The mixture A₄B₂ in a three-dimensional trap, with Gaussian forces

Four bosons A of mass 3 and two bosons B of mass 1 move in ℝ³, each with p²/2m + ½mx² (ħ = ω = 1). A pair at distance r has V = 2 exp(−r²/2.25) for AA, V = 2 exp(−r²/2.25) for AB and V = −4 exp(−r²/2.25) for BB. E is the ground-state energy.

Bounds, including those on the pairs' levels, are rounded outwards (lower ones down, upper ones up). The gap and percentages come from the printed numbers.

The total mass is 12 + 2 = 14. Post's identity makes H − 3/2 a sum of pair terms ½wp² + ½kr² + V, with k = mm′/14 and w = (m + m′)²/(14mm′). Bazley's projection certifies their levels.
pair | number | k | w | √(wk) | first order | level ≥
AA | 6 | 9/14 | 2/7 | 0.4286 | 0.6429 + 1.3551 | 1.7547
AB | 8 | 3/14 | 8/21 | 0.2857 | 0.4286 + 0.9951 | 1.0303
BB | 1 | 1/14 | 2/7 | 0.14286 | 0.2143 − 1.5408 | −2.5926
So E ≥ 1.5 + 6 × 1.7547 + 8 × 1.0303 − 2.5926 = 17.6780.

The internal kinetic energy of A₄ and B₂ can be reshared, since any normalized mix of pᵢ − P/N, pⱼ − P′/N′ and two species' relative momentum is conjugate to r, with P and P′ their total momenta. A share s from N bosons of total mass M gives like pairs w = 4s/M, and n unlike pairs √w = Σ√(s(N − 1)²/Mn) + √((M + M′)²/14MM′n). A gives 0.79 (was 6/7) to AA and 0.21 (was 1/7) to AB; B gives 0.12 (was 6/7) to AB and 0.88 (was 1/7) to BB (0.45 s to optimize).
pair | w, rounded down | √(wk) | first order | level ≥
AA | 0.79 × 1/3 ≥ 0.26333 | 0.41144 | 0.6172 + 1.3739 | 1.7418
AB | [√(0.21 × 3/32) + √(0.12 × 1/16) + √(7/96)]² ≥ 0.24695 | 0.23004 | 0.3451 + 1.1141 | 0.9778
BB | 0.88 × 2 ≥ 1.7600 | 0.35456 | 0.5318 − 0.6968 | −0.9722
Now E ≥ 1.5 + 6 × 1.7418 + 8 × 0.9778 − 0.9722 = 18.8010.

From above take exp(−½Σar²), with a = 0.31 for AA, 0.055 for AB and 0.69 for BB. A pair has ⟨r²⟩ = (3/2)R and ⟨exp(−r²/2.25)⟩ = (1 + R/2.25)^(−3/2), where R is its resistance in a network of conductances a. Modes within A have stiffness 4 × 0.31 + 2 × 0.055 = 1.35 and within B have stiffness 4 × 0.055 + 2 × 0.69 = 1.6. Energies are rounded up.
pair | R | (3/4)a(1/m + 1/m′) | (3/4)kR | ⟨V⟩ | all such pairs
AA | 2/1.35 ≈ 1.4815 | 0.1550 | 0.7143 | 0.9365 | 10.8348
AB | (3/4)/1.35 + (1/2)/1.6 + 1/0.4400 ≈ 3.1408 | 0.0550 | 0.5048 | 0.5393 | 8.7928
BB | 2/1.6 ≈ 1.250 | 1.0350 | 0.0670 | −2.0617 | −0.9597
With the centre of mass, E ≤ 20.1679.

So 18.8010 ≤ E ≤ 20.1679. The gap 1.3669 is 11% of the trial state's Σ|⟨V⟩| = 12.0, and resharing closed 45% of Post's. Gaussians of the unrounded widths overshoot the reshared levels by totals of 0.2539 for AA, 1.0021 for AB and 0.0335 for BB, leaving 0.0774 for the trial state's extra kinetic energy and rounding. Repulsion wins, as E is above the free 9.

Changing only AB gives:
V for AB | A's share to AB | Post | reshared | upper
−2 exp(−r²/2.25) | 0.999 | 2.750 | 3.391 | 4.930
exp(−r²/2.25) | 0.17 | 15.986 | 17.138 | 17.652
4 exp(−r²/2.25) | 0.28 | 19.388 | 20.448 | 23.674